Choosing N-representability conditions beyond P, Q and G: 10 electrons in 8 orbitals of the molecule NNCN=O with its C–N4 bond stretched to 3.35 Å

The molecule CH₅N₃O (SMILES NNCN=O, with its heavy atoms numbered from the left), with its C–N4 bond stretched from 1.45 to 3.35 Å. Bond lengths in Å: N4–O 1.21; C–H9 1.10. We keep 10 electrons in 8 atom-centred combinations of RHF/6-31G orbitals, and freeze the other 30. They are 1 = sp(O), 2 = s(N4), 3 = sp(C→H9), 4 = s(H9), 5 = p(N4), 6 = p(O), 7 = p(C→N4), 8 = p(N4→C).

H = Σ h_pq E_pq + ½ Σ (pq|rs)(E_pq E_rs − δ_qr E_ps), where E_pq = a_p†a_q + b_p†b_q, and a and b annihilate up and down electrons. Our bounds are for this finite model, defined by these rounded integrals, with h_pq = h_qp, (pq|rs) = (qp|rs) = (rs|pq) and all others zero. Repulsion integrals under 2 were replaced by their mean field. All energies are in millihartree.
h11 = −4275, h22 = −4152, h33 = −2428, h44 = −2040, h55 = −3961, h66 = −3951, h77 = −2440, h88 = −3796, h12 = 46, h13 = 1, h14 = −1, h16 = 1, h17 = −10, h18 = 8, h23 = 2, h24 = −3, h25 = 3, h27 = −4, h28 = −58, h34 = −432, h35 = 2, h37 = −101, h38 = 4, h45 = −1, h47 = 23, h48 = −3, h56 = −72, h78 = −34
(11|11) = 878, (11|22) = 288, (11|33) = 123, (11|44) = 111, (11|55) = 329, (11|66) = 758, (11|77) = 182, (11|88) = 322, (22|22) = 759, (22|33) = 159, (22|44) = 138, (22|55) = 676, (22|66) = 322, (22|77) = 188, (22|88) = 632, (33|33) = 806, (33|44) = 494, (33|55) = 154, (33|66) = 128, (33|77) = 530, (33|88) = 171, (44|44) = 821, (44|55) = 135, (44|66) = 115, (44|77) = 331, (44|88) = 145, (55|55) = 743, (55|66) = 376, (55|77) = 186, (55|88) = 622, (66|66) = 811, (66|77) = 185, (66|88) = 356, (77|77) = 494, (77|88) = 204, (88|88) = 650
(12|12) = 2, (15|15) = 2, (16|16) = 130, (17|17) = 10, (18|18) = 5, (25|25) = 119, (28|28) = 110, (34|34) = 13, (37|37) = 55, (47|47) = 5, (56|56) = 5, (58|58) = 35, (67|67) = 3, (78|78) = 4
(11|12) = 6, (11|28) = −4, (11|37) = 6, (11|48) = 2, (11|56) = −22, (11|78) = −18, (22|12) = −5, (22|27) = −3, (22|28) = −15, (22|37) = 10, (22|47) = 4, (22|56) = −18, (22|78) = 3, (33|27) = −3, (33|28) = 16, (33|34) = 7, (33|48) = −2, (33|78) = −11, (44|16) = −2, (44|24) = −2, (44|25) = −4, (44|28) = 12, (44|34) = 25, (44|37) = −8, (44|47) = −20, (44|48) = −8, (44|78) = −3, (55|12) = −14, (55|27) = −2, (55|37) = 9, (55|47) = 3, (55|56) = −14, (55|78) = 2, (66|12) = −6, (66|28) = −4, (66|37) = 7, (66|48) = 2, (66|56) = −16, (66|78) = −14, (77|18) = −2, (77|27) = −2, (77|28) = 19, (77|34) = −8, (77|37) = 11, (77|47) = 9, (77|56) = −2, (77|78) = −6, (88|12) = −12, (88|18) = −3, (88|28) = 14, (88|37) = 9, (88|47) = 4, (88|56) = −12, (88|78) = 3
(15|16) = −9, (15|25) = −8, (16|25) = 12, (16|26) = −5, (17|18) = −6, (17|28) = 3, (18|28) = −9, (25|26) = −7, (25|58) = 7, (28|37) = 2, (28|78) = 3, (34|47) = −3, (37|38) = −3, (37|47) = 2, (37|78) = 3

How cheaply can we bound the energy E of the lowest singlet to within 0.5? The variational 2-RDM (two-electron reduced density matrix) lower bound, or bootstrap, is a semidefinite program. Its unknowns are the one- and two-body moments (expectation values), and it minimizes ⟨H⟩ under conditions that the true state meets. The moments that it finds, the minimizer, need not be those of any state. They can be taken real, and averaged over spin rotations. We start with the sum rules ⟨N⟩ = 10, ⟨E_pq N⟩ = 10⟨E_pq⟩ and ⟨S²⟩ = 0, and with ⟨O†O⟩ ≥ 0 for every O that removes two electrons (the P condition), adds two (Q) or moves one (G). At each step we try further conditions, going on to larger ones, up to a limit, if none gains much. We shortlist them by their results, and from that list keep the cheapest that meets the target, or else the cheapest that gains at least half as much as the best.

For orbital 1, say, α1 = a1†a1, β1 = b1†b1, α1′ = 1 − α1, n1 = E11, m1 = 2 − n1, q1 = n1 − 1, S1 is its spin, and z1 and s1 project on zero and single occupation. A configuration lists the number of electrons in each orbital. The upper bound comes from a trial state, here the lowest singlet eigenvector, at −22074.57. Its main configurations, with their weights rounded down, are 22111111 32.8%, 22201111 14.5%, 22110211 9.2%, 22021111 8.6%, 22111102 6.1%, 22200211 4.1%. Numbers are computed in floating point unless they are called proved. Proved bounds are rounded outwards. Unproved energies and gains can be off by 1 in their last digit, as we round them so that they add up. Working uses the printed numbers, an expectation value given without working uses the unrounded moments, and a 0 may be a small number rounded.

Step 1. P, Q and G give −22085.01, which leaves a gap of 10.44. We show a few of the moments, rounded, in units of 10⁻⁴. We mostly pick ones that differ a lot from the trial state's, or that a test below depends on.
moment | meaning | trial state | minimizer
q3q8 | excess electrons in sp(C→H9) times excess electrons in p(N4→C) | 369 | 481
S3·S8 | spin correlation of sp(C→H9) and p(N4→C) | −197 | −320
S5·S8 | spin correlation of p(N4) and p(N4→C) | 491 | 701
S6·S8 | spin correlation of p(O) and p(N4→C) | −557 | −743
E52² | a pair from s(N4) to p(N4) | −513 | −578
E73² | a pair from sp(C→H9) to p(C→N4) | −63 | −183
E87q3 | an electron from p(C→N4) to p(N4→C), times excess electrons in sp(C→H9) | 1005 | 1153
Against the trial state, the minimizer changes the terms of H that move no electrons by −17.7. Among the others, it saves most on moving a pair from s(N4) to p(N4) (−0.8), then a pair from sp(C→H9) to p(C→N4) (−0.7), then a pair from p(N4) to p(N4→C) (−0.5).

Erdahl's T1 condition is ⟨O†O + OO†⟩ ≥ 0 for any sum O of products of three annihilators. The three-body terms cancel. T2 is like T1, but for products of a creator followed by two annihilators. The negative eigenvalues of the whole T1 matrix, over spin orbitals, add up to −2725 in those units, with most weight on products of the orbitals 347 (10%), 568 (10%), 578 (6%) and 567 (6%). Those of T2 add up to −13145, led by 7†68 (4%), 8†57 (3%), 5†56 (3%) and 8†78 (3%).

To find the numbered tests, we scan thousands of simple inequalities at the minimizer, and pick a few that it breaks, favouring short ones with a large estimated gain.

(1) An odd number of electrons in sp(C→H9), s(H9) and p(N4→C) leaves a net spin. With Y = q3 + q4 − q8 and T = S3 + S4 + S8, Y + 2Tz is odd, so its square is at least 1, and averaging over rotations gives 3Y² + 4T² ≥ 3.
⟨Y²⟩ = ⟨3 − s3 − s4 − s8 + 2 q3q4 − 2 q3q8 − 2 q4q8⟩ = 30000 − 5871 − 5909 − 7760 + 2(−4077) − 2(481) − 2(−409) = 2162
⟨T²⟩ = ⟨¾ s3 + ¾ s4 + ¾ s8 + 2 S3·S4 + 2 S3·S8 + 2 S4·S8⟩ = ¾(5871) + ¾(5909) + ¾(7760) + 2(−4391) + 2(−320) + 2(238) = 5709
⟨3Y² + 4T² − 3⟩ = 3(2162) + 4(5709) − 30000 = −678, which is impossible. The trial state gives 79.

(2) This tests the amplitude for moving an electron from p(C→N4) to p(N4→C) with the T2 operators u = b8†a3a4 and v = b7†a3a4, writing (u,v) for ⟨u†v + vu†⟩.
(u,u) = ⟨α3α4β8′ + α3′α4′β8⟩ = ⟨¼ + ¼ q3q4 − ¼ q3q8 − ¼ q4q8 + ⅓ S3·S4 + ⅓ S3·S8 + ⅓ S4·S8⟩ = 2500 + ¼(−4077) − ¼(481) − ¼(−409) + ⅓(−4391) + ⅓(−320) + ⅓(238) = −28.25, which is already impossible
(v,v) = ⟨α3α4β7′ + α3′α4′β7⟩ = ⟨¼ + ¼ q3q4 − ¼ q3q7 − ¼ q4q7 + ⅓ S3·S4 + ⅓ S3·S7 + ⅓ S4·S7⟩ = 2500 + ¼(−4077) − ¼(−514) − ¼(402) + ⅓(−4391) + ⅓(310) + ⅓(−312) ≈ 44
(u,v) = ⟨b8†b7 − b8†b7α3 − b8†b7α4⟩ = ⟨−⅙ E87 − ⅓ E87q3 − ⅓ E87q4 − ⅙ E37E83 − ⅙ E47E84⟩ = −⅙(7294) − ⅓(1153) − ⅓(−886) − ⅙(−4350) − ⅙(−3054) ≈ −71
For O = 2u + v, (O,O) = 4(−28.25) + 44 + 4(−71) = −353, which is impossible. The trial state gives 21.8.

T2′ extends T2 by letting each of its two squares add its own single annihilators, on any of the same orbitals, to O. Braces limit O to some orbitals. Three sets in braces give the orbitals for each of O's three factors. We can ask that a few orbitals have a positive reduced density matrix, with only the electron numbers and spins that the other orbitals can complete. Its higher moments are new unknowns, shared with any other condition on those orbitals.
A condition's cost is its number of Lagrange multipliers: one for an equation or inequality, and r(r + 1)/2 for each spin block with r rows, which makes 6304 for P, Q and G. Its least eigenvalue is that of its matrix at the current minimizer, in the moments' units, with a row for each distinct product of operators. Its gain is the rise in the bound when we add it and solve again. A density matrix has a row for each allowed state. Higher moments are chosen to make the least eigenvalue as large as possible, even where kept conditions share them.
To search for good orbitals for a type of condition, we estimate the gains of many choices, solve with up to three of the most promising, and list the best. Other candidates may just take the orbitals of a numbered test. In all we solve with 14 conditions, and list 9.
condition | cost | least eigenvalue | gain
(2) alone | 1 | – | 1.27
T2 on {7,8}†{3}{4} | 13 | −72 | 1.32
density matrix of {5,6,8} | 105 | −13 | 2.82
density matrix of {3,4,8} | 105 | −2.8 | 1.31
T2′ on {7,8}†{5,6}{5,6} | 139 | −132 | 1.38
(1) for every choice of orbitals | 168 | – | 0.65
T1 on {4,7}{3,4,8}{3,7,8} | 181 | −84 | 3.16
T1 on {3,4,7,8} | 220 | −85 | 3.18
T2 on {5,6}†{5,6,7,8}{5,6,7,8} | 606 | −168 | 3.81
We keep the density matrix of {5,6,8}, and the gap falls to 7.62.

Step 2.
moment | meaning | trial state | minimizer
q3q7 | excess electrons in sp(C→H9) times excess electrons in p(C→N4) | −403 | −502
S3·S7 | spin correlation of sp(C→H9) and p(C→N4) | 179 | 296
S3·S8 | spin correlation of sp(C→H9) and p(N4→C) | −197 | −298
E52² | a pair from s(N4) to p(N4) | −513 | −609
E73² | a pair from sp(C→H9) to p(C→N4) | −63 | −180

The negative eigenvalues of T1 add up to −2915, led by 347 (9%), 577 (8%), 688 (8%) and 348 (5%). Those of T2 add up to −15258, led by 8†57 (5%), 7†68 (5%), 5†68 (3%) and 5†56 (2%).

(3) An odd number of electrons in sp(C→H9), s(H9) and p(C→N4) leaves a net spin. With Y = q3 + q4 + q7 and T = S3 + S4 − S7, Y + 2Tz is odd, so 3Y² + 4T² ≥ 3.
⟨Y²⟩ = ⟨3 − s3 − s4 − s7 + 2 q3q4 + 2 q3q7 + 2 q4q7⟩ = 30000 − 5872 − 5907 − 7699 + 2(−4079) + 2(−502) + 2(398) = 2156
⟨T²⟩ = ⟨¾ s3 + ¾ s4 + ¾ s7 + 2 S3·S4 − 2 S3·S7 − 2 S4·S7⟩ = ¾(5872) + ¾(5907) + ¾(7699) + 2(−4393) − 2(296) − 2(−289) = 5808.5
⟨3Y² + 4T² − 3⟩ = 3(2156) + 4(5808.5) − 30000 = −298, which is impossible. The trial state gives 191. Mixing in 298/489 ≈ 61% of the trial state would repair it, so alone it can close at most that much of the gap.

A triangle inequality says that the probabilities of an occupation pattern on three spin orbitals and of its opposite have a nonnegative sum.
We solve with 14 conditions, and list 9.
condition | cost | least eigenvalue | gain
(3) alone | 1 | – | 0.13
density matrix of {3,4,7} | 105 | −3.1 | 2.51
(3) for every choice of orbitals | 168 | – | 0.13
T1 on {3,4,7,8} | 220 | −88 | 2.97
T2 on {4,7,8}†{3,4}{3,4,8} | 345 | −72 | 1.77
T1 on {4,7}{7,8}{3,4,5,6,7} | 433 | −156 | 2.84
T2′ on {5,6}†{7,8}{5,6,7} | 520 | −159 | 1.39
T2 on {5,6}†{5,6,7,8}{5,6,7,8} | 606 | −204 | 1.43
all triangle inequalities | 1120 | −23 | 0.41
We keep the density matrix of {3,4,7}, and the gap falls to 5.11.

Step 3.
moment | meaning | trial state | minimizer
S3·S5 | spin correlation of sp(C→H9) and p(N4) | −21 | −52
S4·S6 | spin correlation of s(H9) and p(O) | −14 | −43
E87 | an electron from p(C→N4) to p(N4→C) | 7459 | 7460
E87q3 | an electron from p(C→N4) to p(N4→C), times excess electrons in sp(C→H9) | 1005 | 1105
E37E83 | electrons from p(C→N4) to sp(C→H9) and from sp(C→H9) to p(N4→C) | −4296 | −4358

The negative eigenvalues of T1 add up to −2353, led by 678 (7%), 577 (7%), 578 (7%) and 688 (6%). Those of T2 add up to −12570, led by 7†68 (5%), 8†57 (4%), 8†78 (3%) and 6†57 (3%).

(4) This tests the amplitude for moving an electron from p(C→N4) to p(N4→C) with the T2′ operators u = a8†a3a4, v = a7†a3a4, w = b7†b3a4 and x = α4′a3.
(u,u) = ⟨α3α4α8′ + α3′α4′α8⟩ = ⟨¼ + ¼ q3q4 − ¼ q3q8 − ¼ q4q8 + ⅓ S3·S4 − ⅓ S3·S8 − ⅓ S4·S8⟩ = 14
(v,v) = ⟨α3α4α7′ + α3′α4′α7⟩ = ⟨¼ + ¼ q3q4 − ¼ q3q7 − ¼ q4q7 + ⅓ S3·S4 − ⅓ S3·S7 − ⅓ S4·S7⟩ = 42
(w,w) = ⟨β3α4β7′ + β3′α4′β7⟩ = ⟨¼ + ¼ q3q4 − ¼ q3q7 − ¼ q4q7 − ⅓ S3·S4 − ⅓ S3·S7 + ⅓ S4·S7⟩ = 2790
(x,x) = ⟨α3α4′ + α3′α4′⟩ = ⟨½ − ½ q4⟩ = 5614
(u,v) = ⟨a8†a7 − a8†a7α3 − a8†a7α4⟩ = ⟨⅙ E87 − ⅙ E87q3 − ⅙ E87q4 + ⅙ E37E83 + ⅙ E47E84⟩ = −36
(u,w) = ⟨a8†b3†b7a3⟩ = ⟨⅙ E87 + ⅙ E87q3 + ⅓ E37E83⟩ = −25
(u,x) = ⟨−a8†a4α3⟩ = ⟨−⅙ E84 − ⅙ E84q3 + ⅙ E34E83⟩ = 164
(v,w) = ⟨a3†b7†b3a7⟩ = ⟨−⅔ S3·S7⟩ = −130
(v,x) = ⟨−a7†a4α3⟩ = ⟨−⅙ E74 − ⅙ E74q3 + ⅙ E34E73⟩ = 223
(w,x) = ⟨a3†b7†b3a4⟩ = ⟨⅙ E74 + ⅙ E74q3 + ⅓ E34E73⟩ = 76
For O = 17u + 14v + w − x, (O,O) = 289(14) + 196(42) + 2790 + 5614 + 476(−36) + 34(−25) − 34(164) + 28(−130) − 28(223) − 2(76) = −12916, which is impossible. The trial state gives 6700. So alone it can close at most 12916/19616 ≈ 66% of the gap.

We solve with 14 conditions, and list 9.
condition | cost | least eigenvalue | gain
(4) alone | 1 | – | 0.14
(4) with any coefficients | 10 | −26 | 0.14
T2 on {5,6}†{7,8}{7,8} | 39 | −128 | 0.71
density matrix of {5,7,8} | 105 | −6.3 | 1.42
T1 on {7,8}{5,6,7}{5,6,8} | 181 | −124 | 1.00
T1 on {5,6,7,8} | 220 | −125 | 1.02
T1 on {3,4,7,8} | 220 | −44 | 0.52
T2′ on {6,7,8}†{5,6,8}{5,6,8} | 675 | −172 | 1.22
all triangle inequalities | 1120 | −1.1 | 0.00
The last addition has cut the gain of all triangle inequalities from 0.41 to 0.00. We keep T2 on {5,6}†{7,8}{7,8}, and the gap falls to 4.40.

Step 4.
moment | meaning | trial state | minimizer
q5q8 | excess electrons in p(N4) times excess electrons in p(N4→C) | −575 | −703
S3·S6 | spin correlation of sp(C→H9) and p(O) | 18 | −3
E87 | an electron from p(C→N4) to p(N4→C) | 7459 | 7461
E65q3 | an electron from p(N4) to p(O), times excess electrons in sp(C→H9) | 1077 | 1038
E65q4 | an electron from p(N4) to p(O), times excess electrons in s(H9) | −1045 | −1124
Against the trial state, the minimizer changes the terms of H that move no electrons by −3.6. Among the others, it saves most on moving an electron from p(C→N4) to p(N4→C) (−0.9), then a pair from s(N4) to p(N4) (−0.9), then a pair from p(N4) to p(N4→C) (−0.5).

The negative eigenvalues of T1 add up to −1649, led by 347 (8%), 578 (6%), 348 (6%) and 678 (5%). Those of T2 add up to −8223, led by 8†78 (3%), 7†78 (3%), 6†78 (2%) and 5†78 (2%).

(5) This tests the amplitude for moving an electron from p(N4) to p(O) with the T2 operators u = b6†a3a4, v = b5†a3a4 and w = b5†a4a7.
(u,u) = ⟨α3α4β6′ + α3′α4′β6⟩ = ⟨¼ + ¼ q3q4 − ¼ q3q6 − ¼ q4q6 + ⅓ S3·S4 + ⅓ S3·S6 + ⅓ S4·S6⟩ = 9
(v,v) = ⟨α3α4β5′ + α3′α4′β5⟩ = ⟨¼ + ¼ q3q4 − ¼ q3q5 − ¼ q4q5 + ⅓ S3·S4 + ⅓ S3·S5 + ⅓ S4·S5⟩ = 16
(w,w) = ⟨α4β5′α7 + α4′β5α7′⟩ = ⟨¼ − ¼ q4q5 + ¼ q4q7 − ¼ q5q7 + ⅓ S4·S5 + ⅓ S4·S7 + ⅓ S5·S7⟩ = 2089
(u,v) = ⟨b6†b5 − b6†b5α3 − b6†b5α4⟩ = ⟨−⅙ E65 − ⅓ E65q3 − ⅓ E65q4 − ⅙ E35E63 − ⅙ E45E64⟩ = 27
(u,w) = ⟨a7†b6†b5a3⟩ = ⟨⅙ E63E75 + ⅓ E73E65⟩ = 100
(v,w) = ⟨−a7†a3α4 + a7†a3β5⟩ = ⟨⅙ E73 − ⅙ E73q4 + ⅓ E73q5 + ⅙ E43E74 + ⅙ E53E75⟩ = −107
For O = 11u − 10v − w, (O,O) = 121(9) + 100(16) + 2089 − 220(27) − 22(100) + 20(−107) = −5502, which is impossible. The trial state gives 3292. So alone it can close at most 5502/8794 ≈ 63% of the gap.

Doublet or quartet limits O to that spin.
We solve with 16 conditions, and list 10.
condition | cost | least eigenvalue | gain
(5) alone | 1 | – | 0.07
density matrix of {5,7,8} | 105 | −4.1 | 0.84
T1 on {4,8}{3,4,7}{3,7,8} | 181 | −46 | 0.39
T1 on {3,4,7,8} | 220 | −46 | 0.40
T2′ on {5,6,7,8}†{7}{5,7} | 220 | −13 | 0.06
T2 on {5,6,8}†{5,8}{6,7,8} | 681 | −43 | 0.63
T1 on {3,4,5,7,8} | 875 | −47 | 0.49
quartet T2 on {5,6,8}†{3,5,6,7,8}{4,5,6,7,8} | 1035 | −56 | 1.11
density matrices of {3,5,7,8} and {4,5,7,8} | 1804 | −1.8 | 1.83
T1 on {5,7,8}{3,4,5,6,8}{3,4,5,6,8} | 1843 | −56 | 0.79
We keep quartet T2 on {5,6,8}†{3,5,6,7,8}{4,5,6,7,8}, and the gap falls to 3.29.

Step 5.
moment | meaning | trial state | minimizer
S3·S7 | spin correlation of sp(C→H9) and p(C→N4) | 179 | 219
S4·S7 | spin correlation of s(H9) and p(C→N4) | −191 | −236
S4·S8 | spin correlation of s(H9) and p(N4→C) | 156 | 202
E52² | a pair from s(N4) to p(N4) | −513 | −573
E61² | a pair from sp(O) to p(O) | −131 | −161

The negative eigenvalues of T1 add up to −1115, led by 347 (14%), 348 (11%), 234 (5%) and 568 (4%). Those of T2 add up to −5602, led by 8†34 (3%), 8†78 (2%), 7†78 (2%) and 7†34 (2%).

We solve with 12 conditions, and list 7.
condition | cost | least eigenvalue | gain
T1 on {3,7}{2,7,8}{3,4,8} | 396 | −51 | 0.60
T2′ on {3,7,8}†{3,4}{4,8} | 480 | −37 | 0.31
T2 on {3,4,7,8}†{3,4}{3,7} | 484 | −38 | 0.41
T1 on {1,2,5,6,8} | 875 | −26 | 0.44
density matrix of {3,5,7,8} | 902 | −1.0 | 1.06
all triangle inequalities | 1120 | −1.5 | 0.00
density matrices of {3,5,7,8} and {4,5,7,8} | 1804 | −1.0 | 1.15
We keep T1 on {3,7}{2,7,8}{3,4,8}, and the gap falls to 2.69.

Step 6.
moment | meaning | trial state | minimizer
z2 | s(N4) empty | 30 | 42
S2·S7 | spin correlation of s(N4) and p(C→N4) | −7 | −15
S3·S6 | spin correlation of sp(C→H9) and p(O) | 18 | −15
S4·S5 | spin correlation of s(H9) and p(N4) | 16 | −7
E52² | a pair from s(N4) to p(N4) | −513 | −569

The negative eigenvalues of T1 add up to −685, led by 347 (7%), 566 (6%), 348 (4%) and 556 (4%). Those of T2 add up to −4305, led by 8†78 (2%), 7†78 (2%), 5†56 (2%) and 8†77 (2%).

(6) This tests the amplitude for moving an electron from s(N4) to p(N4→C) with the T2 operators u = b2†a2a7, v = b2†a7a8 and w = b8†a2a7.
(u,u) = ⟨α2β2′α7 + α2′β2α7′⟩ = ⟨½ m2 − z2 + ⅔ S2·S7⟩ = 0
(v,v) = ⟨β2′α7α8 + β2α7′α8′⟩ = ⟨¼ − ¼ q7 − ¼ q8 + ¼ m2q7 + ¼ m2q8 + ¼ q7q8 + ⅓ S2·S7 + ⅓ S2·S8 + ⅓ S7·S8⟩ = 60
(w,w) = ⟨α2α7β8′ + α2′α7′β8⟩ = ⟨¼ + ¼ q7 − ¼ q8 − ¼ m2q7 + ¼ m2q8 − ¼ q7q8 + ⅓ S2·S7 + ⅓ S2·S8 + ⅓ S7·S8⟩ = 373
(u,v) = ⟨a8†a2 − a8†a2β2′ − a8†a2α7⟩ = ⟨⅓ E82 − ½ E82m2 − ⅙ E82q7 + ⅙ E72E87⟩ = 16
(u,w) = ⟨b8†b2α2′ − b8†b2α7⟩ = ⟨−⅓ E82 + ½ E82m2 − ⅓ E82q7 − ⅙ E72E87⟩ = 13
(v,w) = ⟨a8†b8†b2a2⟩ = ⟨½ E82²⟩ = −39
For O = 16u − 4v − w, (O,O) = 256(0) + 16(60) + 373 − 128(16) − 32(13) + 8(−39) = −1443, which is impossible. The trial state gives 944.

We solve with 18 conditions, and list 11.
condition | cost | least eigenvalue | gain
T2 on {2,8}†{7}{2,8} | 46 | −5.7 | 0.03
density matrix of {1,2,8} | 105 | −1.1 | 0.13
density matrix of {2,7,8} | 105 | −1.0 | 0.11
T1 on {1,2,5,6} | 220 | −15 | 0.16
T2′ on {1,2,4,7}†{2,7}{1,7,8} | 1695 | −9.5 | 0.17
density matrices of {1,2,7,8} and {3,5,7,8} | 1804 | −0.57 | 1.06
T2 on {2,5,6,7}†{2,7,8}{6,7,8} | 1896 | −9.7 | 0.11
T1 on {4,7,8}{3,5,7,8}{3,4,5,6,8} | 1901 | −17 | 0.16
T1 on {1,2,3,5,6,8} | 2695 | −21 | 0.40
T1 on {3,5,7,8}{3,4,5,7,8}{2,4,5,6,7,8} | 4381 | −28 | 0.30
T2′ on {2,3,5,6,7}†{7,8}{3,5,6,7} | 4458 | −27 | 0.42
We keep the density matrices of {1,2,7,8} and {3,5,7,8}, and the gap falls to 1.63.

Step 7.
moment | meaning | trial state | minimizer
m2 | holes in s(N4) | 74 | 102
m2q8 | holes in s(N4) times excess electrons in p(N4→C) | 28 | 83
S5·S7 | spin correlation of p(N4) and p(C→N4) | −553 | −582
E52² | a pair from s(N4) to p(N4) | −513 | −583
E82² | a pair from s(N4) to p(N4→C) | −43 | −80
Against the trial state, the minimizer changes the terms of H that move no electrons by −0.46. Among the others, it saves most on moving a pair from s(N4) to p(N4) (−0.83), then a pair from s(N4) to p(N4→C) (−0.41), then an electron from s(H9) to p(C→N4) (−0.31).

The negative eigenvalues of T1 add up to −477, led by 566 (6%), 348 (6%), 347 (5%) and 345 (4%). Those of T2 add up to −3402, led by 6†56 (2%), 5†56 (2%), 4†34 (2%) and 8†57 (2%).

We solve with 14 conditions, and list 10.
condition | cost | least eigenvalue | gain
T1 on {1,2,5,6,8} | 875 | −20 | 0.28
density matrix of {2,5,6,8} | 902 | −0.41 | 0.57
T2 on {1,3,4,7,8}†{3,4,7}{3,4,7,8} | 3315 | −15 | 0.06
T1 on {1,2,4,5,6,7,8} | 6958 | −22 | 0.33
quartet T2 on {2,3,5,6,7,8}†{2,4,5,6,7,8}{3,4,5,6,7,8} | 8001 | −16 | 0.23
T2′ on {1,2,5,6,8} | 10455 | −22 | 0.47
all of T1 | 15792 | −27 | 0.56
T2 on {3,4,5,6,7,8}†{4,7,8}{2,3,4,5,6,7,8} | 23796 | −39 | 0.32
quartet T2 | 25200 | −36 | 0.51
T2′ on {3,4,5,6,7,8}†{4,7,8}{2,3,4,5,6,7} | 25416 | −49 | 0.49
We keep the density matrix of {2,5,6,8}, and the gap falls to 1.06.

We stop here, as the program now has too many unknowns.

These seven additions cost 4386, and fall short of the target. Leaving out each addition in turn would lose 0.00, 0.51, 0.00, 0.13, 0.15, 1.14 and 0.57. For comparison, P, Q and G would leave 3.07 with all of T1 at a cost of 15792, or 0.28 with all of T2′ at a cost of 164856.

For the conditions that we kept, the Lagrange multipliers write H as a constant plus terms with nonnegative expectation values (a sum-of-squares certificate, too long to print). Rounding them and the trial state, checking in exact arithmetic and rounding the result outwards proves −22075.63 ≤ E ≤ −22074.57.
Evaluating the certificate in the trial state shows where the remaining gap is, rounded so as to add up: 0.05 in P, 0.11 in Q, 0.30 in G, 0.04 in the density matrix of {3,4,7}, 0.14 in quartet T2 on {5,6,8}†{3,5,6,7,8}{4,5,6,7,8}, 0.08 in T1 on {3,7}{2,7,8}{3,4,8}, 0.24 in the density matrices of {1,2,7,8} and {3,5,7,8} and 0.10 in the density matrix of {2,5,6,8}. The other conditions have under 0.01 each.